10 repelling beads joined by 9 springs into a tree

Classical beads a to j move in three dimensions. Each of the springs ab, bc, bj, cd, ce, cf, cg, ch, ci has the energy r²/2, and each of the 45 pairs of beads adds 1/r, r being their distance. Springs can cross. Enclose the lowest energy E₀.

Bounds are rounded outwards (lower ones down, upper ones up), the best c down, and energies in other dimensions up. Unless stated otherwise, gaps come from the printed bounds, and shares of the gap are rounded so that they add up.

For any w > 0, 1/r ≥ m(w) − wr²/2 with m = (3/2)w^(1/3), and equality at w = 1/r³. Giving each pair a weight w leaves Σ m(w) plus a quadratic form in the positions, with the matrix Ω = L − L(w), where L is the springs' graph Laplacian and L(w) that of the weights. So Ω ⪰ 0 proves E₀ ≥ Σ m(w).

Equal weights. The degrees are 1, 3, 7, 1, 1, 1, 1, 1, 1, 1, and det(λ − L) = λ(λ − 1)⁶(λ³ − 12λ² + 33λ − 10). Its lowest nonzero root, 0.34509, must cover the eigenvalue 10w of L(w), so w = 0.0345 (rounded down) and E₀ ≥ 21.97.

Paths. There are 9, 24, 12 pairs at graph distances D = 1, 2, 3. Try w = c/D³. By Cauchy–Schwarz a pair's r² is at most D times the sum of r² along a shortest path, so it loads each spring there by c/D², shared equally among such paths. The loads, divided by c, are
bc: 1 + 8/4 + 12/9 = 4.3333
cd ce cf cg ch ci: 1 + 6/4 + 2/9 = 2.7222
ab bj: 1 + 2/4 + 6/9 = 2.1667
Loads up to 1 keep Ω ⪰ 0, so c ≈ 0.2308. The unrounded c gives m ≈ 0.9201, 0.4600, 0.3067 and E₀ ≥ 23.00. Testing Ω directly allows c = 0.3583, for 26.63.

Free weights. E is convex in the Gram matrix of the beads, so its minimum in 9 dimensions is easy to find, and its unrounded distances give the best w, here rounded down.
pairs | D | r | w | m | r in 3D
ab bj | 1 | 1.287 | 0.468 | 1.1646 | 1.29
bc | 1 | 1.960 | 0.132 | 0.7637 | 1.99
cd ce cf cg ch ci | 1 | 1.452 | 0.326 | 1.0324 | 1.46–1.49
ac cj | 2 | 3.033 | 0.0358 | 0.4944 | 3.08
aj | 2 | 1.749 | 0.186 | 0.8562 | 1.71
bd be bf bg bh bi | 2 | 2.719 | 0.0497 | 0.5515 | 2.52–3.48
de df dg dh di ef eg eh ei fg fh fi gh gi hi | 2 | 2.175 | 0.0971 | 0.6894 | 1.70–2.77
ad ae af ag ah ai dj ej fj gj hj ij | 3 | 3.668 | 0.0202 | 0.4085 | 3.23–4.53
Ω has the diagonal 0.189, 1.634, 4.84, 0.098, 0.098, 0.098, 0.098, 0.098, 0.098, 0.189, and exact elimination finds only the positive pivots 0.189, 0.136, 0.515, 0.001, 0.001, 0.001, 0.001, 0.0009, 0.0007. So E₀ ≥ 29.68. Weights of 14 digits (0.01 s) give 29.70, and with the best of 150 descents in 3D,
29.70 ≤ E₀ ≤ 30.25.

Relative to the upper bound, the gap is 27% with equal weights, 24% with paths, 12% with the best c and 1.8% with free weights. The relaxed optimum spans 7 dimensions (numerically), with Σx² = 18.4, 2.37, 2.37, 2.37, 2.37, 2.37, 1.53 along its principal axes. The trial has Σx² = 20.5, 6.70, 5.30. Of the gap, from unrounded values, under 0.1% is the quadratic form Ω, and the tangents lose over 99.9%, led by the rows of de (79.2%), ad (12.2%) and bd (8.3%). The best energies found in 1D (38.51) and in 2D (31.48) obey the same bound.